Intermediate Hamiltonians for the sech well in two dimensions

In the continuum in two dimensions, H = −∇² + V(r) (ħ = 1, mass ½), with V(r) = −8 sech(r). Bound the lowest level E with m = 0 and with |m| = 1, by splitting off a solvable Coulomb Hamiltonian H₀ and projecting the rest on N functions. Errors, in brackets, are relative to the binding energy.

Bounds are rounded outwards (lower ones down, upper ones up), and the Sturmians' κ and Z in the safe direction. Errors come from the printed numbers.

Write H = H₀ + W with W > 0. By Cauchy–Schwarz, W ≥ Σ|i⟩(B⁻¹)ᵢⱼ⟨j| for any N functions, where Bᵢⱼ = ⟨i|1/W|j⟩. Bazley takes H₀'s lowest eigenstates, so the levels are bounded below by those of an N×N matrix, but capped at the first level of H₀ that is left out. Ritz's upper bound uses ⟨i|W|j⟩ in place of B⁻¹. Integrals and eigenvalues are enclosed in interval arithmetic, and errors are measured from the middle of a validated node count's interval. The tables give that matrix's lowest eigenvalue, the cap, and the resulting bounds.

For m = 0, −4.7320350 < E < −4.7320349, and the next level is between −0.8873 and −0.8872. The base potential −5.7/r leaves W = 5.7/r − 8 sech(r). H₀'s levels begin −32.49, −3.61 and −1.2996, and its first two reduced radial functions are √r e^(−57r/10) and (1 − 19r/5)√r e^(−19r/10). In the first, ⟨1/W⟩ ≈ 0.0525784, whose inverse 19.0192 replaces ⟨W⟩ ≈ 57.1541. For N = 2, with normalized functions, B ≈ [[0.05257836, −0.05850135], [−0.05850135, 1.747408]] and B⁻¹ ≈ [[19.7551, 0.661380], [0.661380, 0.594418]].
N | matrix's lowest | cap | lower | Ritz | lower, next level
1 | −13.471 | −3.61 | −13.48 (185%) | 24.7 (622%) | −3.61 (307%)
2 | −12.780 | −1.2996 | −12.78 (170%) | −3.89 (18%) | −2.98 (236%)
3 | −12.628 | −3249/4900 | −12.63 (167%) | −3.95 (17%) | −2.98 (236%)
4 | −12.578 | −361/900 | −12.58 (166%) | −3.96 (16%) | −2.98 (236%)
6 | −12.543 | −0.192249 | −12.55 (165%) | −3.97 (16%) | −2.97 (235%)

Bound Coulomb states are not complete, but the Sturmians Sₙ, which are √r e^(−κr) times Laguerre polynomials orthonormal in the weight 1/r, are. With a base −Z/r, they make H₀ + κ² diagonal, with entries 2κ(n + 0.5) − Z for n = 0, 1, …. Projecting W on Sₙ/r then proves E ≥ −κ² if that diagonal plus B⁻¹ is positive, and no omitted entry is negative. Any Z ≥ 5.4 keeps W positive, and Z is taken about as large as the omitted entries allow. The Ritz column uses its own κ, at which −κ² is its result. For N = 1, κ = 2.191 and Z = 6.56 give the entries −4.369 and 0.013, and B⁻¹ ≈ 4.36951 lifts the first to 0.00051. For N = 2, κ = 2.1782 and Z = 10.8 give the entries −8.6218, −4.2654 and 0.091. Then B ≈ [[0.11178643, −0.019408050], [−0.019408050, 0.14472076]], and the sum [[0.537078, 1.22827], [1.22827, 2.80918]] has determinant 0.00010.
N | κ | Z | lower | Sturmian Ritz | time
1 | 2.191 | 6.56 | −4.801 (1.5%) | −3.38 (29%) | 0.2 s
2 | 2.1782 | 10.8 | −4.745 (0.27%) | −4.709 (0.49%) | 0.4 s
3 | 2.1755 | 15.2 | −4.73281 (0.016%) | −4.713 (0.40%) | 0.7 s
4 | 2.175358 | 19 | −4.73219 (0.0033%) | −4.7303 (0.037%) | 0.9 s
6 | 2.1753269 | 28 | −4.732048 (0.00028%) | −4.73190 (0.0029%) | 1.6 s
From below, one Sturmian beats the best result with six bound states.

For |m| = 1, −2.2055979 < E < −2.2055978, and the next level is between −0.09719 and −0.09718. With the base −5.7/r, H₀'s levels begin −3.61, −1.2996 and −3249/4900, and its first two reduced radial functions are r^(3/2) e^(−19r/10) and (1 − 19r/25)r^(3/2) e^(−57r/50). In the first, ⟨1/W⟩ ≈ 1.465052, whose inverse 0.682570 replaces ⟨W⟩ ≈ 2.10396. For N = 2, with normalized functions, B ≈ [[1.46505, −0.111394], [−0.111394, 0.966958]] and B⁻¹ ≈ [[0.688602, 0.0793273], [0.0793273, 1.04331]].
N | matrix's lowest | cap | lower | Ritz | lower, next level
1 | −2.927 | −1.2996 | −2.93 (33%) | −1.50 (32%) | −1.30 (1240%)
2 | −2.924 | −3249/4900 | −2.93 (33%) | −1.74 (21%) | −0.664 (583%)
3 | −2.921 | −361/900 | −2.93 (33%) | −1.79 (19%) | −0.402 (314%)
4 | −2.919 | −0.268512 | −2.92 (32%) | −1.81 (18%) | −0.269 (177%)
6 | −2.917 | −0.1444 | −2.92 (32%) | −1.82 (17%) | −0.255 (162%)

The deeper base −22/r, tuned for N = 6, has the levels −484/9, −19.36 and −484/49. In its lowest state, ⟨1/W⟩ ≈ 0.01401336, whose inverse 71.3605 replaces ⟨W⟩ ≈ 99.9006. For N = 2, with normalized functions, B ≈ [[0.01401336, −0.005937107], [−0.005937107, 0.04760460]] and B⁻¹ ≈ [[75.3415, 9.39637], [9.39637, 22.1783]].
N | matrix's lowest | cap | lower | Ritz | lower, next level
1 | 17.58 | −19.36 | −19.4 (780%) | 46.2 (2190%) | −19.4 (19900%)
2 | −1.081 | −484/49 | −9.88 (348%) | −0.11 (95%) | −9.88 (10100%)
3 | −2.20445 | −484/81 | −5.98 (171%) | −2.188 (0.80%) | −5.98 (6050%)
4 | −2.21095 | −4 | −4.00 (81%) | −2.2000 (0.25%) | −4.00 (4020%)
6 | −2.21099 | −484/225 | −2.2110 (0.24%) | −2.2005 (0.23%) | −2.16 (2120%)
The cap sets the lower bound on E at N = 1, 2, 3 and 4.

With Sturmians, the entries are 2κ(n + 1.5) − Z. For N = 1, κ = 1.519 and Z = 7.5 give the entries −2.943 and 0.095, and B⁻¹ ≈ 2.94453 lifts the first to 0.0015. For N = 2, κ = 1.4885 and Z = 10.4 give the entries −5.9345, −2.9575 and 0.0195. Then B ≈ [[0.16810632, −0.0087573661], [−0.0087573661, 0.14515478]], and the sum [[0.0328712, 0.360019], [0.360019, 3.95342]] has determinant 0.00034.
N | κ | Z | lower | Sturmian Ritz | time
1 | 1.519 | 7.5 | −2.31 (4.7%) | −2.06 (6.6%) | 0.2 s
2 | 1.4885 | 10.4 | −2.216 (0.47%) | −2.08 (5.7%) | 0.4 s
3 | 1.48564 | 13.3 | −2.2072 (0.073%) | −2.186 (0.89%) | 0.6 s
4 | 1.48538 | 16 | −2.20636 (0.035%) | −2.2037 (0.086%) | 0.9 s
6 | 1.485151 | 22 | −2.205674 (0.0035%) | −2.20460 (0.045%) | 1.6 s
From below, three Sturmians beat the best result with six bound states.